Bounds on the charge gap of a C₁₂H₁₀ non-Kekulé diradical with one square and one pentagon in the Hubbard model

The molecule is C₁₂H₁₀, with the SMILES [CH2]C1=CC(C2=CC(=C)C([CH2])=C2)=C1. Its 12 carbons, numbered in that order, have one π orbital each, and the 13 bonds are 1–2–…–8, 9–10, 2–12, 4–12, 5–11, 7–9 and 9–11. The Hamiltonian is H = −t Σ hᵢⱼ + U Σ nᵢ↑nᵢ↓, where hᵢⱼ = Σσ (c†ᵢσ cⱼσ + h.c.) hops along a bond. Here t = 1 and U = 4, so energies are in units of t.

E(N) is the lowest energy of this finite lattice model with N π electrons and any spin. We bound Δ = E(13) + E(11) − 2E(12), the model's ionization energy less its electron affinity.

Bounds are rounded outwards (lower ones down, upper ones up). Differences and percentages come from the printed numbers.

The Hückel levels are −2.414, −2.078, −1.232, −1, −0.502, 0 (twice), 0.414, 0.790, 1.694, 2 and 2.328, so 12 free electrons leave an open shell, with two in the two orbitals at 0.

energy | N = 11 | N = 12 | N = 13 | second difference
free electrons | −14.452 | −14.452 | −14.452 | 0.000
least interaction energy | 0 | 0 | 4 | 4
best determinant found (upper bounds) | −6.616 | −5.559 | −2.787 | 1.715
Lanczos vector (upper bounds) | −8.002 | −6.785 | −4.102 | 1.466

The Lanczos vectors have spins 1/2, 0 and 1/2. To prove Δ > 0, lower bounds on E(11) and E(13) must add up to more than 2×(−6.785) = −13.570. For each N we minimize ⟨H⟩ over moments for which ⟨A†B⟩ is a positive semidefinite matrix and ⟨A†(Σnᵢ − N)⟩ = 0, averaging over the four permutations of the atoms that preserve H, and verify the dual solution in interval arithmetic. For N = 11 and 13 every multiplet has a member with total Sᶻ = ½, so that is fixed too. Rung 0 draws A and B from 1, cᵢσ, nᵢ, nᵢ↑nᵢ↓, cᵢ↑cᵢ↓ and the spins Sᵢ, and each later rung adds a family, all together with adjoints, spin-rotated images and i ↔ j.

rung | added | most moments | seconds | E(11) ≥ | E(12) ≥ | E(13) ≥ | Δ ≥ | Δ ≤
0 | – | 467 | 1.1 | −14.450 | −14.426 | −10.452 | −11.332 | 16.748
1 | nᵢ↓cᵢ↑ on the 12 atoms | 669 | 1.6 | −9.489 | −8.130 | −5.551 | −1.470 | 4.156
2 | Sᶻᵢcⱼ↑ + S⁻ᵢcⱼ↓ on the 13 bonds | 1410 | 7.6 | −8.749 | −7.348 | −4.804 | 0.017 | 2.592
3 | Sᶻᵢcₖ↑ + S⁻ᵢcₖ↓ on the 17 pairs i, k two bonds apart | 3058 | 39 | −8.465 | −7.041 | −4.515 | 0.590 | 1.978
4 | c†ᵢσ cⱼσ′ and cᵢσ cⱼσ′ on the 13 bonds | 3962 | 77 | −8.459 | −7.038 | −4.508 | 0.603 | 1.972

Rung 2 is the first to prove Δ > 0. By the last, 12 electrons are favoured over both 11 and 13 for every chemical potential between −6.785 + 8.459 = 1.674 and −4.508 + 6.785 = 2.277. The last brackets on the three energies are 0.457, 0.253 and 0.406 wide, which makes that on Δ 1.369 wide, or 93% of the trial states' |Δ|.

Rung 2 gives these bounds when it is told less about the sector.

rung 2 with | E(11) ≥ | E(12) ≥ | E(13) ≥ | Δ ≥ | Δ ≤
no condition on Sᶻ | −8.788 | −7.348 | −4.835 | −0.053 | 2.592
only ⟨Σnᵢ⟩ = N | −8.788 | −7.348 | −4.835 | −0.053 | 2.592

These are some of the last rung's uncertified moments, with the symmetry-averaged trial states' in brackets.

moment | N = 11 | N = 12 | N = 13
⟨n₁⟩ | 0.941 (0.981) | 1.000 (1.000) | 1.051 (1.018)
⟨n₂⟩ | 0.933 (0.981) | 1.000 (1.000) | 1.058 (1.018)
⟨n₃⟩ | 0.936 (0.978) | 1.000 (1.000) | 1.053 (1.023)
⟨n₄⟩ | 0.904 (0.958) | 1.001 (0.999) | 1.082 (1.041)
⟨n₅⟩ | 0.896 (0.865) | 1.002 (1.003) | 1.127 (1.166)
⟨n₆⟩ | 0.900 (0.840) | 1.003 (1.006) | 1.124 (1.184)
⟨n₇⟩ | 0.909 (0.899) | 0.999 (0.999) | 1.103 (1.114)
Σ⟨nᵢ↑nᵢ↓⟩ | 0.817 (0.927) | 1.108 (1.129) | 1.823 (1.919)

For other values of U rung 2 gives:

U | E(11) | E(12) | E(13) | Δ ≥ | trial Δ | Δ ≤
1 | [−12.375, −12.228] | [−12.027, −11.868] | [−11.403, −11.255] | −0.042 | 0.253 | 0.571
2 | [−10.818, −10.449] | [−10.082, −9.753] | [−8.865, −8.509] | −0.177 | 0.548 | 1.206
8 | [−6.687, −5.650] | [−4.505, −3.947] | [1.284, 2.257] | 2.491 | 4.501 | 5.617
16 | [−5.173, −4.071] | [−2.421, −2.077] | [10.825, 11.868] | 9.806 | 11.951 | 12.639